Anticommuting sets for eight Majorana fermions with ten couplings

The γᵢ are Hermitian, with γᵢγⱼ + γⱼγᵢ = 2δᵢⱼ, and act on 16 states, of both fermion parities. A string is a Hermitian product such as iγ₁γ₂, and squares to 1. Enclose the lowest eigenvalue E₀ of
  (a) H = −iγ₁γ₃ + iγ₂γ₅ − iγ₃γ₇ − γ₁γ₃γ₄γ₇ + 2γ₁γ₃γ₇γ₈ − γ₂γ₃γ₅γ₆ + γ₂γ₃γ₆γ₈ − 2γ₂γ₄γ₆γ₈ − γ₃γ₄γ₅γ₇ − 2γ₃γ₅γ₆γ₇
  (b) H = −iγ₁γ₃ − iγ₂γ₅ − 2iγ₃γ₇ + 2γ₁γ₃γ₄γ₇ + 2γ₁γ₃γ₇γ₈ − γ₂γ₃γ₅γ₆ − 2γ₂γ₃γ₆γ₈ + 2γ₂γ₄γ₆γ₈ + 2γ₃γ₄γ₅γ₇ − 2γ₃γ₅γ₆γ₇

Bounds are rounded outwards (lower ones down, upper ones up). Percentages come from the rounded numbers as printed.

(a) Giving each term its own lowest eigenvalue, E₀ ≥ −13. These terms anticommute:
  iγ₁γ₃ with iγ₃γ₇, γ₂γ₃γ₅γ₆, γ₂γ₃γ₆γ₈, γ₃γ₄γ₅γ₇, γ₃γ₅γ₆γ₇
  iγ₂γ₅ with γ₂γ₃γ₆γ₈, γ₂γ₄γ₆γ₈, γ₃γ₄γ₅γ₇, γ₃γ₅γ₆γ₇
  iγ₃γ₇ with γ₂γ₃γ₅γ₆, γ₂γ₃γ₆γ₈
  γ₁γ₃γ₄γ₇ with γ₁γ₃γ₇γ₈, γ₂γ₃γ₅γ₆, γ₂γ₃γ₆γ₈, γ₂γ₄γ₆γ₈, γ₃γ₄γ₅γ₇
  γ₁γ₃γ₇γ₈ with γ₂γ₃γ₅γ₆, γ₂γ₄γ₆γ₈
  γ₂γ₃γ₅γ₆ with γ₂γ₃γ₆γ₈, γ₃γ₅γ₆γ₇
  γ₂γ₃γ₆γ₈ with γ₂γ₄γ₆γ₈, γ₃γ₄γ₅γ₇
  γ₂γ₄γ₆γ₈ with γ₃γ₄γ₅γ₇, γ₃γ₅γ₆γ₇
  γ₃γ₄γ₅γ₇ with γ₃γ₅γ₆γ₇
A sum Σ aP of mutually anticommuting strings squares to Σ a², so it is at least −√(Σ a²). Splitting the terms into such groups,
  −iγ₁γ₃ − iγ₃γ₇ + γ₂γ₃γ₆γ₈ ≥ −√(1 + 1 + 1) = −√3
  iγ₂γ₅ − γ₃γ₄γ₅γ₇ − 2γ₃γ₅γ₆γ₇ − 2γ₂γ₄γ₆γ₈ ≥ −√(1 + 1 + 4 + 4) = −√10
  −γ₂γ₃γ₅γ₆ − γ₁γ₃γ₄γ₇ + 2γ₁γ₃γ₇γ₈ ≥ −√(1 + 1 + 4) = −√6
and E₀ ≥ −√3 − √6 − √10 ≥ −7.3439.

Putting a = ⟨P⟩ gives Σ⟨P⟩² ≤ 1 on any such set. These inequalities can be added with weights, even where the sets overlap. The weighted sets
  3 × {iγ₁γ₃, iγ₃γ₇, γ₂γ₃γ₅γ₆, γ₂γ₃γ₆γ₈}
  4 × {iγ₂γ₅, γ₂γ₄γ₆γ₈, γ₃γ₄γ₅γ₇, γ₃γ₅γ₆γ₇}
  1 × {γ₁γ₃γ₄γ₇, γ₁γ₃γ₇γ₈, γ₂γ₃γ₅γ₆}
  3 × {γ₁γ₃γ₄γ₇, γ₁γ₃γ₇γ₈, γ₂γ₄γ₆γ₈}
add up to 3⟨iγ₁γ₃⟩² + 4⟨iγ₂γ₅⟩² + 3⟨iγ₃γ₇⟩² + 4⟨γ₁γ₃γ₄γ₇⟩² + 4⟨γ₁γ₃γ₇γ₈⟩² + 4⟨γ₂γ₃γ₅γ₆⟩² + 3⟨γ₂γ₃γ₆γ₈⟩² + 7⟨γ₂γ₄γ₆γ₈⟩² + 4⟨γ₃γ₄γ₅γ₇⟩² + 4⟨γ₃γ₅γ₆γ₇⟩² ≤ 11. By Cauchy–Schwarz, with each squared coupling divided by its coefficient in that sum,
  ⟨H⟩² ≤ 11·(1/3 + 1/4 + 1/3 + 1/4 + 4/4 + 1/4 + 1/3 + 4/7 + 1/4 + 4/4) = 352/7,
so E₀ ≥ −7.0913.

For an upper bound, start from the uniform mixture with iγ₂γ₅ = −1, iγ₃γ₇ = iγ₁γ₈ = 1. With c = cos θ and s = sin θ, U = exp(iθG/2) has U†PU = cP + i·sPG if P anticommutes with G. Apply U in turn for
  G = γ₂γ₃γ₆γ₇, c₁ = 3/5, s₁ = −4/5
  G = iγ₁γ₂γ₃γ₄γ₆γ₇, c₂ = 12/13, s₂ = 5/13
  G = γ₃γ₅γ₆γ₈, c₃ = 12/13, s₃ = −5/13
  G = iγ₄γ₈, c₄ = 12/13, s₄ = −5/13
Only products of the fixed strings have nonzero means in the starting state, so ⟨iγ₁γ₃⟩ = s₁s₃ = 4/13, ⟨iγ₂γ₅⟩ = −c₁c₂c₃ = −432/845, ⟨iγ₃γ₇⟩ = c₃ = 12/13, ⟨γ₁γ₃γ₄γ₇⟩ = −c₂s₄ = 60/169, ⟨γ₁γ₃γ₇γ₈⟩ = −c₂c₄ = −144/169, ⟨γ₂γ₃γ₅γ₆⟩ = ⟨γ₃γ₄γ₅γ₇⟩ = 0, ⟨γ₂γ₃γ₆γ₈⟩ = c₁c₂s₃c₄ = −432/2197, ⟨γ₂γ₄γ₆γ₈⟩ = s₂ = 5/13, ⟨γ₃γ₅γ₆γ₇⟩ = −s₁c₂c₃ = 576/845. This gives ⟨H⟩ = −4/13 − 432/845 − 12/13 − 60/169 + 2·(−144/169) − 432/2197 − 2·(5/13) − 2·(576/845) ≤ −6.1303.

Hence −7.0913 ≤ E₀ ≤ −6.1303, a gap of 16% of the trial energy's depth below the spectrum's mean (at 0). Numerically (uncertified) E₀ ≈ −6.6760, so the upper bound has 57% of the slack. In the numerical ground state the sets have Σ⟨P⟩² ≈ 0.99, 0.92, 0.86, 0.94. Equality in the bound would need, among other things, ⟨iγ₁γ₃⟩ ≈ 0.52, ⟨iγ₂γ₅⟩ ≈ −0.39 and ⟨γ₃γ₄γ₅γ₇⟩ ≈ 0.39, where that state has 0.20, −0.23 and 0.30.

(b) Term by term, E₀ ≥ −17. Grouping the terms,
  −iγ₁γ₃ − γ₂γ₃γ₅γ₆ − 2iγ₃γ₇ − 2γ₂γ₃γ₆γ₈ ≥ −√(1 + 1 + 4 + 4) = −√10
  −iγ₂γ₅ + 2γ₃γ₄γ₅γ₇ − 2γ₃γ₅γ₆γ₇ + 2γ₂γ₄γ₆γ₈ ≥ −√(1 + 4 + 4 + 4) = −√13
  2γ₁γ₃γ₄γ₇ + 2γ₁γ₃γ₇γ₈ ≥ −√(4 + 4) = −2√2
and E₀ ≥ −2√2 − √10 − √13 ≥ −9.5963.

The weighted sets
  3 × {iγ₁γ₃, iγ₃γ₇, γ₂γ₃γ₅γ₆, γ₂γ₃γ₆γ₈}
  3 × {iγ₂γ₅, γ₂γ₄γ₆γ₈, γ₃γ₄γ₅γ₇, γ₃γ₅γ₆γ₇}
  1 × {γ₁γ₃γ₄γ₇, γ₂γ₃γ₆γ₈, γ₂γ₄γ₆γ₈, γ₃γ₄γ₅γ₇}
  3 × {γ₁γ₃γ₄γ₇, γ₁γ₃γ₇γ₈, γ₂γ₄γ₆γ₈}
add up to 3⟨iγ₁γ₃⟩² + 3⟨iγ₂γ₅⟩² + 3⟨iγ₃γ₇⟩² + 4⟨γ₁γ₃γ₄γ₇⟩² + 3⟨γ₁γ₃γ₇γ₈⟩² + 3⟨γ₂γ₃γ₅γ₆⟩² + 4⟨γ₂γ₃γ₆γ₈⟩² + 7⟨γ₂γ₄γ₆γ₈⟩² + 4⟨γ₃γ₄γ₅γ₇⟩² + 3⟨γ₃γ₅γ₆γ₇⟩² ≤ 10. By Cauchy–Schwarz,
  ⟨H⟩² ≤ 10·(1/3 + 1/3 + 4/3 + 4/4 + 4/3 + 1/3 + 4/4 + 4/7 + 4/4 + 4/3) = 600/7,
so E₀ ≥ −10√42/7 ≥ −9.2583.

For an upper bound, start from the uniform mixture with γ₃γ₅γ₆γ₇ = γ₂γ₃γ₆γ₈ = 1, γ₁γ₃γ₇γ₈ = −1. Apply U in turn for
  G = γ₂γ₆γ₇γ₈, c₁ = 21/29, s₁ = 20/29
  G = iγ₄γ₈, c₂ = 15/17, s₂ = 8/17
  G = iγ₄γ₆, c₃ = 12/13, s₃ = −5/13
  G = iγ₂γ₃γ₄γ₅γ₇γ₈, c₄ = 24/25, s₄ = −7/25
Then ⟨iγ₁γ₃⟩ = ⟨iγ₂γ₅⟩ = ⟨γ₂γ₃γ₅γ₆⟩ = 0, ⟨iγ₃γ₇⟩ = s₁ = 20/29, ⟨γ₁γ₃γ₄γ₇⟩ = −s₂c₃c₄ = −2304/5525, ⟨γ₁γ₃γ₇γ₈⟩ = −c₂c₄ = −72/85, ⟨γ₂γ₃γ₆γ₈⟩ = c₁c₂c₃c₄ = 18144/32045, ⟨γ₂γ₄γ₆γ₈⟩ = c₃s₄ = −84/325, ⟨γ₃γ₄γ₅γ₇⟩ = s₃ = −5/13, ⟨γ₃γ₅γ₆γ₇⟩ = c₃c₄ = 288/325. This gives ⟨H⟩ = −2·(20/29) + 2·(−2304/5525) + 2·(−72/85) − 2·(18144/32045) + 2·(−84/325) + 2·(−5/13) − 2·(288/325) ≤ −8.0983.

Hence −9.2583 ≤ E₀ ≤ −8.0983, a gap of 14% of the trial energy's depth below the spectrum's mean (at 0). Numerically E₀ ≈ −8.6174, so the lower bound has 55% of the slack. In the ground state the sets have Σ⟨P⟩² ≈ 0.95, 0.88, 0.73, 0.96. Equality in the bound would need, among other things, ⟨iγ₁γ₃⟩ ≈ 0.36, ⟨γ₂γ₃γ₆γ₈⟩ ≈ 0.54 and ⟨γ₃γ₄γ₅γ₇⟩ ≈ −0.54, where that state has 0.09, 0.43 and −0.45.